Ground-state phase diagram of the hard-core lattice gas on the hcp lattice

The infinite hcp lattice consists of the integer points (x, y, z) with x − y ≡ 0 mod 3 for even z and x − y ≡ 1 mod 3 for odd z, with metric R² = x² + xy + y² + 2z². Each site has an occupation n = 0 or 1, and H = Σ V nᵢnⱼ − Σ μ nᵢ, counting each pair once, with couplings labelled by symmetry class. No two particles may form a pair of class 1, 1′ or 2.

class | R² | example | pairs per site
1 | 3 | (0,0,0) to (1,1,0), Δz = 0 | 3
1′ | 3 | (0,0,0) to (1,0,1), Δz = ±1 | 3
2 | 6 | (0,0,0) to (0,2,1) | 3
4 | 9 | (0,0,0) to (2,1,1), Δz = ±1 | 6
4′ | 9 | (0,0,0) to (3,0,0), Δz = 0 | 3

Bound the ground-state energy per site, E₀, for all real V₄, V₄′ and μ.

With spatial averages θ = ⟨n⟩ and P = ⟨nᵢnⱼ⟩, the energy per site is E = −μθ + 6V₄P₄ + 3V₄′P₄′. An inequality that holds in every state of a small cluster can be averaged over all the cluster's symmetry images. That makes it a linear constraint on these moments in any configuration, periodic or not. Below, a, b, c, … are the values on a cluster's sites, in order, and brackets give the classes of their pairs.

On the tetrahedron a (0,0,0), b (0,3,0), c (1,0,1), d (−1,1,1) [ac, ad, cd excluded; bc, bd in class 4; ab in 4′], the integer N = a−b+c+d has ⟨N⟩ = 2θ and ⟨N²⟩ = 4θ − 4P₄ − 2P₄′, so N(N−1) ≥ 0 gives L₁ = θ − 2P₄ − P₄′ ≥ 0.
On the 8-site cluster a (0,0,0), b (1,1,0), c (−1,2,0), d (0,3,0), e (1,0,1), f (−1,1,1), g (2,1,1), k (0,2,1) [ab, ac, ae, af, ak, bc, bd, be, bf, bg, bk, cd, ce, cf, ck, dg, dk, ef, eg, ek, fk, gk excluded; ag, cg, de, df in 4; ad, fg in 4′], N = a+b+c+d+e+f+g+k has ⟨N⟩ = 8θ and ⟨N²⟩ = 8θ + 8P₄ + 4P₄′, so (N−1)(N−2) ≥ 0 gives L₂ = 1 − 8θ + 4P₄ + 2P₄′ ≥ 0.

These, with the obvious P₄ ≥ 0 and P₄′ ≥ 0, enclose a polytope with 4 vertices. As E is linear, its least value at a vertex bounds E₀ from below.

vertex | k with Lₖ = 0 | θ | P₄ | P₄′ | E
I | 1 | 0 | 0 | 0 | 0
II | 1, 2 | 1/6 | 0 | 1/6 | (3V₄′ − μ)/6
III | 2 | 1/8 | 0 | 0 | −μ/8
IV | 1, 2 | 1/6 | 1/12 | 0 | (3V₄ − μ)/6

Periodic structures realize these:
I: the empty lattice.
II: particles only where 2x + 3z ≡ 0 mod 6 (6-site cell, space group P-62m).
III: particles only at (0,0,0), with periods (0,0,2), (2,2,0), (−2,4,0) (8-site cell, space group P-6m2).
IV: particles only where 4x − y ≡ 0, 7 mod 18 (12-site cell, space group P2₁/m).

As all 4 are realized, the bound is always exact. A realized vertex is a ground state wherever no adjacent vertex (in brackets) is lower:
I: 3V₄′ ≥ μ (II), μ ≤ 0 (III), 3V₄ ≥ μ (IV).
II: μ ≥ 3V₄′ (I), μ ≥ 12V₄′ (III), V₄ ≥ V₄′ (IV).
III: μ ≥ 0 (I), 12V₄′ ≥ μ (II), 12V₄ ≥ μ (IV).
IV: μ ≥ 3V₄ (I), V₄′ ≥ V₄ (II), μ ≥ 12V₄ (III).

The last table starts from the box in which each moment has its own range, and admits the Lₖ by cluster size. It counts the region's vertices and those that a structure realizes. The searches whose results were kept took 0.02 s, with candidate clusters and inequalities already listed.

inequalities | vertices | realized | relative volume
none | 8 | 1 | 3460
up to 4 sites | 4 | 1 | 288
up to 8 sites | 4 | 4 | 1.00